Closed-walk bounds for the Γ-matrix Kitaev model on a partly triangle-decorated square-octagon lattice, K = (1, 3, 3)

Spins 3/2, each with five anticommuting Hermitian matrices Γ that square to 1, sit on the infinite square-octagon lattice with an extra site joined to both ends of each bond of one kind. Its 2D cell has eight sites (A1 to A4, B1 to B4), and A4(0,−1) is A4 shifted by (0,−1) cells. Each cell's 14 bonds form three symmetry classes:
class 1, K₁ = 1: A1–A2, A1–A3, A2–A4, A3–A4 (original bonds, making squares)
class 2, K₂ = 3: A1–B1, A1–B4, A2–B1, A2–B2, A3–B3, A3–B4, A4–B2, A4–B3 (making octagons)
class 3, K₃ = 3: A1–A4(0,−1), A2–A3(−1,0) (original bonds, making dimers)
A site uses a different Γ for each of its bonds in H = Σ K ΓᵢΓⱼ. Bound the ground-state energy per site, e, without assuming a flux sector.

Bounds are rounded outwards (lower ones down, upper ones up). Gaps come from the printed bounds.

Kitaev's mapping turns H into free Majorana fermions with conserved bond signs uᵢⱼ = −uⱼᵢ = ±1. For the best signs, e = −⟨|ε|⟩/2, averaged over the eigenvalues ε of Mᵢⱼ = iKuᵢⱼ. Row sums show |ε| ≤ 11. The moments μₙ = ⟨εⁿ⟩ count closed walks, and odd loops cancel against their reverses. Let w₁, w₂, w₃, w₄, w₅ be the mean product of iu around these loops, from −1 (π flux) to 1:
w₁: A1–A2–A4–A3, one square a cell
w₂: A1–A3–A4–B2–A2–B1, four hexagons a cell
w₃: A1–A2–B2–A4–A3–B4, two hexagons a cell
w₄: A1–B1–A2–B2–A4–B3–A3–B4, one octagon a cell
w₅: A1–A3–A2(1,0)–A1(1,0)–A4(1,−1)–A2(1,−1)–A3(0,−1)–A4(0,−1), one octagon a cell
With ΣK² = 29 at A1 and 18 at B1,
  μ₂ = 47/2
  μ₄ = 1923/2 + w₁
  μ₆ = 91253/2 + 168w₁ + 486w₂ + 243w₃
  μ₈ = 4639509/2 + 17992w₁ + 72576w₂ + 36288w₃ + 13122w₄ + 162w₅

Cauchy–Schwarz gives e ≥ −√μ₂/2 ≥ −2.4239. An even polynomial that touches t = |ε| from above at 3 and 7 uses more:
  53361 + 9223t² − 137t⁴ + t⁶ − 42000t = (t − 3)²(t − 7)²(121 + 20t + t²) ≥ 0.
Averaging gives 42000⟨|ε|⟩ ≤ 368005/2 + 31w₁ + 486w₂ + 243w₃, which is at most 369525/2, at w₁ = 1, w₂ = 1 and w₃ = 1. So e ≥ −4927/2240 > −2.1996.

For a trial sector, take u = 1 along each bond as listed, but −1 on A3–A4, A1–B4 and A1–A4(0,−1), repeated in every cell. Then w₁ = −1, w₂ = 1, w₃ = 1, w₄ = −1 and w₅ = −1, and this sector has μ₄ = 1921/2 and μ₆ = 92375/2. Hölder's inequality gives e ≤ −√(μ₂³/μ₄)/2 ≤ −1.8379, and polynomials under |ε| of degree 8, 12, 16 and 60 give −2.0129, −2.0766, −2.1037 and −2.1413. An uncertified band sum is −2.1414.

Any even polynomial above |ε| on [0, 11] bounds e from below once every loop is given its worst flux. A linear program picks one of each degree, and Sturm's theorem checks it. The last two columns describe the uncertified optimum, and like the gap they use the loop relations.
degree | loop types | e ≥ | with loop relations | relative gap to −2.1413 | touches at t | w₁, w₂, w₃, w₄
2 | 0 | −2.4239 | −2.4239 | 13% | 4.8 | –
4 | 1 | −2.3334 | −2.3334 | 9.0% | 4.4, 11.0 | −1
6 | 3 | −2.1989 | −2.1989 | 2.7% | 2.8, 7.1 | 1, 1, 1
8 | 5 | −2.1872 | −2.1872 | 2.1% | 2.7, 6.9, 11.0 | 1, 1, 1, −1
10 | 11 | −2.1599 | −2.1598 | 0.86% | 2.1, 5.6, 7.6 | −1, 1, 1, −1
12 | 28 | −2.1573 | −2.1570 | 0.73% | 2.0, 5.4, 7.5, 11.0 | −1, 1, 1, −1
14 | 86 | −2.1511 | −2.1491 | 0.36% | 1.8, 4.5, 6.6, 7.9 | −1, 1, 1, −1
16 | 265 | −2.1503 | −2.1478 | 0.30% | 1.7, 4.3, 6.4, 7.8, 11.0 | −1, 1, 1, −1
The 6536 loop relations at degree 16 are among the linear inequalities that follow when two loops' signs fix that of a third.

The best lower bound is the table's entry for degree 16 with loop relations, from a separate polynomial that isn't printed. So −2.1478 ≤ e ≤ −2.1413. The 0.0065 between the bounds is too wide for this energy argument to fix the sign of w₁, w₂ or w₃. Only w₁, w₂ and w₃ were tested in this way.